Contact forces on a line: energy bounds for ABC with masses 6 : 1 : 1

Particles on a continuous line, at zero total momentum, have H = Σpᵢ²/2mᵢ − Σgᵢⱼ δ(xᵢ − xⱼ), with ħ = 1, masses m_A = 6, m_B = 1 and m_C = 1, and couplings g_AC = 1, g_BC = 0 and g_AB = 1, 2 or 5. Bound the bottom E of the spectrum of ABC, and test its stability.

Bounds given as decimals are rounded outwards (lower ones down, upper ones up), and decimal values of ε down. Percentages come from the printed numbers.

Pairs. If the kinetic energy is shared out as Σaᵢⱼpᵢⱼ², with pᵢⱼ conjugate to xᵢ − xⱼ, each attractive pair contributes at least −g²/4a. With μ the reduced mass, the naive a = 1/(4μ) drops the pairs' overall motion, and Hall and Post's a = (mᵢ + mⱼ)/(2μΣm) does not. Their optimized version also mixes spectators' momenta into each pᵢⱼ (particles are numbered alphabetically). Percentages are gaps to the best upper bound, relative to its size.
For g_AB = 1, the attractive pairs AB and AC get a = (7/24, 7/24) and E ≥ −6/7 − 6/7 = −12/7 (99%), or a = (49/96, 49/96) and E ≥ −24/49 − 24/49 = −48/49 (14%). With p₁₂ = (p₁ − p₂)/2 + (161/376)p₃ and p₁₃ = (p₁ − p₃)/2 + (161/376)p₂, the shares can be a = (0.58032, 0.58032), rounded down, and E ≥ −0.8616 (0.22%).
For g_AB = 2, the attractive pairs AB and AC get a = (7/24, 7/24) and E ≥ −24/7 − 6/7 = −30/7 (100%), or a = (49/96, 49/96) and E ≥ −96/49 − 24/49 = −120/49 (14%). With p₁₂ = (p₁ − p₂)/2 + (27/70)p₃ and p₁₃ = (p₁ − p₃)/2 + (8/17)p₂, the shares can be a = (0.58279, 0.57494), rounded down, and E ≥ −2.151 (0.17%).
For g_AB = 5, the attractive pairs AB and AC get a = (7/24, 7/24) and E ≥ −150/7 − 6/7 = −156/7 (100%), or a = (49/96, 49/96) and E ≥ −600/49 − 24/49 = −624/49 (14%). With p₁₂ = (p₁ − p₂)/2 + (45/124)p₃ and p₁₃ = (p₁ − p₃)/2 + (1415/2864)p₂, the shares can be a = (0.5833, 0.5715), rounded down, and E ≥ −11.16 (0.094%).

Orderings. Cut space into the orderings of the particles, and split each contact's g into shares y and y′ for the two orderings that meet there. In one ordering, give the particles numbers u that step up by y from left to right. Completing the squares |∂ᵢΨ + 2mᵢuᵢΨ|², with Σmu shifted to 0, absorbs those shares and leaves the energy ε = −2[Σmu² − (Σmu)²/Σm], so E ≥ min ε. One choice is y = g/2. Another is Barta's, 2mᵢuᵢ = −∂ᵢ ln ψ for ψ = exp(−Σκᵢⱼ|xᵢ − xⱼ|) with κ = μg, and then ε is ψ's local energy. Mirror images are counted together.
For g_AB = 1, κ = 6/7 (AB), 6/7 (AC) and 0 (BC).
ordering | ε for y = g/2 | 2mu from ψ | its ε
ABC | −3/4 | −12/7, 6/7, 6/7 | −48/49
ACB | −3/4 | −12/7, 6/7, 6/7 | −48/49
BAC | −1 | −6/7, 0, 6/7 | −36/49
Halving is limited by BAC, where u = (0, 1/2, 1) and E ≥ −2[5/2 − 4²/8] = −1 (16%). Barta's choice is limited by ABC, and gives E ≥ −48/49 (14%).
For g_AB = 2, κ = 12/7 (AB), 6/7 (AC) and 0 (BC).
ordering | ε for y = g/2 | 2mu from ψ | its ε
ABC | −3 | −18/7, 12/7, 6/7 | −117/49
ACB | −3/4 | −18/7, 6/7, 12/7 | −117/49
BAC | −39/16 | −12/7, 6/7, 6/7 | −93/49
Halving is limited by ABC, where u = (0, 1, 1) and E ≥ −2[2 − 2²/8] = −3 (40%). Barta's choice is limited by ABC, and gives E ≥ −117/49 (11%).
For g_AB = 5, κ = 30/7 (AB), 6/7 (AC) and 0 (BC).
ordering | ε for y = g/2 | 2mu from ψ | its ε
ABC | −75/4 | −36/7, 30/7, 6/7 | −576/49
ACB | −3/4 | −36/7, 6/7, 30/7 | −576/49
BAC | −12 | −30/7, 24/7, 6/7 | −516/49
Halving is limited by ABC, where u = (0, 5/2, 5/2) and E ≥ −2[25/2 − 5²/8] = −75/4 (68%). Barta's choice is limited by ABC, and gives E ≥ −576/49 (5.4%).

Best shares. Maximizing min ε, with y + y′ ≥ g at each contact, is a convex problem, whose solution is rounded here. The last column compares its multipliers with the orderings' probabilities in the best one-term trial state, each rounded so that they add up to 1. For g_AB = 1:
ordering | y | ε | probability
ABC | 0.536, 0 | −0.8619 | 0.268 / 0.255
ACB | 0.536, 0 | −0.8619 | 0.268 / 0.254
BAC | 0.464, 0.464 | −0.8612 | 0.464 / 0.491
So E ≥ −0.8619, and with six decimals in y, E ≥ −0.8616 (0.22%, 0.06 s).
For g_AB = 2:
ordering | y | ε | probability
ABC | 1.015, −0.401 | −2.152 | 0.351 / 0.347
ACB | 0.614, 0.401 | −2.152 | 0.178 / 0.170
BAC | 0.985, 0.386 | −2.149 | 0.471 / 0.483
So E ≥ −2.152, and with six decimals in y, E ≥ −2.1500 (0.12%, 0.01 s).
For g_AB = 5:
ordering | y | ε | probability
ABC | 2.503, −1.66 | −11.16 | 0.427 / 0.424
ACB | 0.843, 1.66 | −11.16 | 0.087 / 0.085
BAC | 2.497, 0.157 | −11.16 | 0.486 / 0.491
So E ≥ −11.16, and with six decimals in y, E ≥ −11.1515 (0.018%, 0.02 s).

Upper bounds. The state exp(−Σ c × gap between neighbours) is continuous if each rate c depends only on the two groups that the gap separates, and an ordering then has weight Π1/c, as does its mirror image.
For g_AB = 1, ψ has c = 12/7 (A|BC), 6/7 (B|AC) and 6/7 (C|AB), and the weighted mean of its ε gives E ≤ −6/7. Rates (1.7, 0.88, 0.88) give −0.8585, and a sum of six such terms gives −0.8597 (0.5 s).
For g_AB = 2, ψ has c = 18/7 (A|BC), 12/7 (B|AC) and 6/7 (C|AB), and the weighted mean of its ε gives E ≤ −15/7. Rates (2.5, 1.8, 0.88) give −2.1447, and a sum of six such terms gives −2.1474 (1 s).
For g_AB = 5, ψ has c = 36/7 (A|BC), 30/7 (B|AC) and 6/7 (C|AB), and the weighted mean of its ε gives E ≤ −78/7. Rates (5.1, 4.4, 0.88) give −11.1470, and a sum of six such terms gives −11.1495 (0.6 s).

Result. The same method bounds the fragments, whose energies are the break-up thresholds. For g_AB = 1, −0.8616 ≤ E ≤ −0.8597. The thresholds obey E(AB) ≥ −3/7, E(AC) ≥ −3/7 and E(BC) ≥ 0, so ABC is stable by at least 0.43. For g_AB = 2, −2.1500 ≤ E ≤ −2.1474. The thresholds obey E(AB) ≥ −12/7, E(AC) ≥ −3/7 and E(BC) ≥ 0, so ABC is stable by at least 0.43. For g_AB = 5, −11.1515 ≤ E ≤ −11.1495. The thresholds obey E(AB) ≥ −75/7, E(AC) ≥ −3/7 and E(BC) ≥ 0, so ABC is stable by at least 0.43.